Testing eleven moments of two boson modes

The a are boson annihilation operators. Does any state have these means?
  (a) ⟨a₁⟩ = 0.4, ⟨a₁a₂²⟩ = 0, ⟨a₁²a₂⟩ = 0.2, ⟨a₁³a₂⟩ = 0, ⟨a₁†a₁⟩ = 0.6, ⟨a₁²a₂²⟩ = 0, ⟨a₁†a₁²⟩ = 0.2, ⟨a₁†²a₁²⟩ = 0.2, ⟨a₂†²a₂²⟩ = 0.8, ⟨a₂†²a₁a₂⟩ = 0.4, ⟨a₁†a₂†a₁a₂⟩ = 0.2
  (b) ⟨a₁⟩ = 0.1, ⟨a₁a₂²⟩ = 0.1, ⟨a₁²a₂⟩ = 0, ⟨a₁³a₂⟩ = 0.1, ⟨a₁†a₁⟩ = 0, ⟨a₁²a₂²⟩ = −0.4, ⟨a₁†a₁²⟩ = 0, ⟨a₁†²a₁²⟩ = 0.1, ⟨a₂†²a₂²⟩ = 0.1, ⟨a₂†²a₁a₂⟩ = −0.1, ⟨a₁†a₂†a₁a₂⟩ = 0.2
  (c) ⟨a₁⟩ = 0.45, ⟨a₁a₂²⟩ = 0, ⟨a₁²a₂⟩ = 0.1, ⟨a₁³a₂⟩ = 0.4, ⟨a₁†a₁⟩ = 0.25, ⟨a₁²a₂²⟩ = −0.1, ⟨a₁†a₁²⟩ = 0.1, ⟨a₁†²a₁²⟩ = 0.4, ⟨a₂†²a₂²⟩ = 1, ⟨a₂†²a₁a₂⟩ = 0.2, ⟨a₁†a₂†a₁a₂⟩ = 0.05
  (d) ⟨a₁⟩ = 0, ⟨a₁a₂²⟩ = 0.3, ⟨a₁²a₂⟩ = −0.2, ⟨a₁³a₂⟩ = 0.1, ⟨a₁†a₁⟩ = 0.3, ⟨a₁²a₂²⟩ = −0.2, ⟨a₁†a₁²⟩ = 0.4, ⟨a₁†²a₁²⟩ = 0, ⟨a₂†²a₂²⟩ = 0.2, ⟨a₂†²a₁a₂⟩ = 0, ⟨a₁†a₂†a₁a₂⟩ = 0.05

(a) For A = x₁·a₁† + x₂·a₁†² + x₃·a₁a₂ + x₄·a₂² with real x, every state has ⟨A†A⟩ = xᵀMx ≥ 0. Here Mᵢⱼ is the real part of ⟨Oᵢ†Oⱼ⟩, for the operators O in A. The given means are real, so the adjoint of each operator has the same mean:
  M₁₁ = 1 + ⟨a₁†a₁⟩; M₁₂ = 2⟨a₁⟩ + ⟨a₁†a₁²⟩; M₁₃ = ⟨a₁²a₂⟩; M₁₄ = ⟨a₁a₂²⟩
  M₂₂ = 2 + 4⟨a₁†a₁⟩ + ⟨a₁†²a₁²⟩; M₂₃ = ⟨a₁³a₂⟩; M₂₄ = ⟨a₁²a₂²⟩
  M₃₃ = ⟨a₁†a₂†a₁a₂⟩; M₃₄ = ⟨a₂†²a₁a₂⟩
  M₄₄ = ⟨a₂†²a₂²⟩
With the given numbers, M = [[1.6, 1, 0.2, 0], [1, 4.6, 0, 0], [0.2, 0, 0.2, 0.4], [0, 0, 0.4, 0.8]]. No principal 2 × 2 minor is negative. Completing squares,
  5xᵀMx = (x₃ + 2x₄)² + (1/23)(5x₁ + 23x₂)² + (1/3657)(159x₁ + 23x₃)² − (23/159)x₃².

The squared forms are independent, so a negative coefficient makes xᵀMx negative for some x, and no state has these means. For example, A = a₁† − 5a₁a₂ + 2a₂² demands 1 + ⟨a₁†a₁⟩ + 4⟨a₁a₂²⟩ − 10⟨a₁²a₂⟩ − 20⟨a₂†²a₁a₂⟩ + 25⟨a₁†a₂†a₁a₂⟩ + 4⟨a₂†²a₂²⟩ ≥ 0, but 1 + 0.6 − 10·0.2 − 20·0.4 + 25·0.2 + 4·0.8 = −0.2.

(b) With the given numbers, M = [[1, 0.2, 0, 0.1], [0.2, 2.1, 0.1, −0.4], [0, 0.1, 0.2, −0.1], [0.1, −0.4, −0.1, 0.1]]. Completing squares,
  10xᵀMx = (1/2)(x₂ + 2x₃ − x₄)² + (1/2)(2x₁ − 7x₂ + x₄)² + (1/8)(8x₁ + 9x₂)² − (113/8)x₂².

No state has these means: A = a₁† − a₁a₂ − a₁†² − 4a₂² demands 3 − 4⟨a₁⟩ + 5⟨a₁†a₁⟩ − 8⟨a₁a₂²⟩ − 2⟨a₁²a₂⟩ − 2⟨a₁†a₁²⟩ + 8⟨a₂†²a₁a₂⟩ + 8⟨a₁²a₂²⟩ + 2⟨a₁³a₂⟩ + ⟨a₁†a₂†a₁a₂⟩ + ⟨a₁†²a₁²⟩ + 16⟨a₂†²a₂²⟩ ≥ 0, but 3 − 4·0.1 − 8·0.1 + 8·(−0.1) + 8·(−0.4) + 2·0.1 + 0.2 + 0.1 + 16·0.1 = −0.1.

(c) With the given numbers, M = [[1.25, 1, 0.1, 0], [1, 3.4, 0.4, −0.1], [0.1, 0.4, 0.05, 0.2], [0, −0.1, 0.2, 1]]. Completing squares,
  20xᵀMx = (1/5)(−x₂ + 2x₃ + 10x₄)² + (1/5)(10x₁ + 42x₂ + x₃)² + (1/5)(5x₁ − 64x₂)² − (5521/5)x₂².

No state has these means: A = −5a₁a₂ + a₁†² + a₂² demands 2 + 4⟨a₁†a₁⟩ − 10⟨a₂†²a₁a₂⟩ + 2⟨a₁²a₂²⟩ − 10⟨a₁³a₂⟩ + 25⟨a₁†a₂†a₁a₂⟩ + ⟨a₁†²a₁²⟩ + ⟨a₂†²a₂²⟩ ≥ 0, but 2 + 4·0.25 − 10·0.2 + 2·(−0.1) − 10·0.4 + 25·0.05 + 0.4 + 1 = −0.55.

(d) With the given numbers, M = [[1.3, 0.4, −0.2, 0.3], [0.4, 3.2, 0.1, −0.2], [−0.2, 0.1, 0.05, 0], [0.3, −0.2, 0, 0.2]]. Completing squares,
  20xᵀMx = (−4x₁ + 2x₂ + x₃)² + (3x₁ − 2x₂ + 2x₄)² + (x₁ + 22x₂)² − 428x₂².

No state has these means: A = 2a₁† + 6a₁a₂ − a₁†² − 3a₂² demands 6 − 8⟨a₁⟩ + 8⟨a₁†a₁⟩ − 12⟨a₁a₂²⟩ + 24⟨a₁²a₂⟩ − 4⟨a₁†a₁²⟩ − 36⟨a₂†²a₁a₂⟩ + 6⟨a₁²a₂²⟩ − 12⟨a₁³a₂⟩ + 36⟨a₁†a₂†a₁a₂⟩ + ⟨a₁†²a₁²⟩ + 9⟨a₂†²a₂²⟩ ≥ 0, but 6 + 8·0.3 − 12·0.3 + 24·(−0.2) − 4·0.4 + 6·(−0.2) − 12·0.1 + 36·0.05 + 9·0.2 = −0.4.